The Lipkin–Meshkov–Glick model with 40 fermions: bounds from sums of squares

40 fermions occupy two 40-fold levels a distance 20 apart, in the multiplet of largest quasi-spin. They have the pair-scattering term −(S₊² + S₋²)/2 and an exchange term −(S_x² + S_y²). On the 41 states of S = 20, with [S_x, S_y] = iS_z,
H = −2 S_x² + 20 S_z.
Bound the lowest eigenvalue E.

Bounds are rounded outwards (lower ones down, upper ones up). Gaps and percentages come from the printed numbers, unless stated otherwise.

A coherent state along the unit vector n has ⟨S_x²⟩ = 390 n_x² + 10, so ⟨H⟩ = −780 n_x² + 400 n_z − 20. At n = (√0.93425904, 0, −0.2564), E ≤ −851.2820. At the unrounded minimum the curvatures of ⟨H⟩/S are 72.87 and 78.00, so harmonic fluctuations would lower its −851.28205 by (√78.00 − √72.87)²/4, to −851.30386 (uncertified). With m the projection on the unrounded best n, the states m = 19 and 18 lie 75.4 and 147 above m = 20, and |⟨20|H|18⟩| ≈ 1.84. Mixing m ≥ 18 gives E ≤ −851.30498 and m ≥ 16 gives E ≤ −851.30508.

Berezin–Lieb. H is an integral over coherent-state projectors, which resolve the identity, of a function found by S_x → 21 n_x and S_x² → 21·21.5 n_x² − 10.5. So E is at least that function's minimum on the sphere. The function is −903 n_x² + 420 n_z + 21. Adding 903 (n² − 1) and completing squares, E ≥ 21 − 903 − 210²/903 ≥ −930.8373.

Real squares. Adding 2 times the Casimir S_x² + S_y² + S_z² = 420 gives H + 840 = 2 S_y² + 2 S_z² + 20 S_z. Completing each square, E ≥ −840 − 10²/2 ≥ −890.0000. Equality would need the sharp values S_y = 0 and S_z = −5, against ΔS_x ΔS_y ≥ |⟨S_z⟩|/2 = 2.5.

Complex squares are positive too, and bring in the commutators:
A = 0.00008 S_x − 0.0126 iS_y, A†A = 0.0000000064 S_x² + 0.00015876 S_y² + 0.000001008 S_z,
B = 2.00008 S_z + 9.9937, B†B = 4.0003200064 S_z² + 39.976398992 S_z + 99.87403969.
With 2.00008 times the Casimir,
H + 840.0336 = 0.00008 S_x² + 2.00008 S_y² + 2.00008 S_z² + 20 S_z = A†A/0.00008 + B†B/2.00008 + r S_y² − 9.9937²/2.00008,
where r = 2.00008 − 0.0126²/0.00008 ≈ 0.016 > 0. So E ≥ −840.0336 − 9.9937²/2.00008 ≥ −889.9687.

Diagonalization gives E ≤ −851.305081, which is about 0.0230 below the best coherent state's −851.28205. Gaps are shares of that 0.0230. The ground state's unrounded moments give ⟨A†A/0.00008⟩ ≈ 19, ⟨B†B/2.00008⟩ ≈ 19 and ⟨r S_y²⟩ ≈ 0.15. The harmonic estimate is too high by 5.3%. The best sums of squares of polynomials of degree d in the spin give these bounds, beside the (uncertified) moments of their dual solutions. Each row has its own certificate, which isn't printed, so d = 1 can beat the rounded squares above.
d | operators | E ≥ | gap | ⟨S_x²⟩ | ⟨S_y²⟩ | ⟨S_z²⟩ | ⟨S_z⟩ | time
1 | 4 | −889.968376 | 168101% | 395.02 | 0.02 | 24.97 | −5.00 | 20 ms
2 | 9 | −851.311614 | 28% | 374.31 | 9.60 | 36.09 | −5.13 | 50 ms
3 | 16 | −851.305083 | 0.0087% | 374.32 | 9.66 | 36.02 | −5.13 | 0.1 s
exact | – | −851.305082 | – | 374.32 | 9.66 | 36.02 | −5.13 | –

For other spins, with the linear terms multiplied by S/20, the energy, that scale and each method's gap are below. The row S = 20 uses the figures above, and the others unrounded ones.
S | E ≤ | scale | Berezin–Lieb | real squares | d = 1 | d = 2
5 | −53.4815 | 0.00934 | 229197% | 103268% | 102977% | 135%
10 | −213.1711 | 0.0132 | 308258% | 146088% | 145861% | 61%
20 | −851.3050 | 0.0230 | 345792% | 168239% | 168101% | 28%
40 | −3402.5747 | 0.0431 | 364552% | 179763% | 179687% | 14%
80 | −13605.1147 | 0.0833 | 374323% | 185838% | 185798% | 6.7%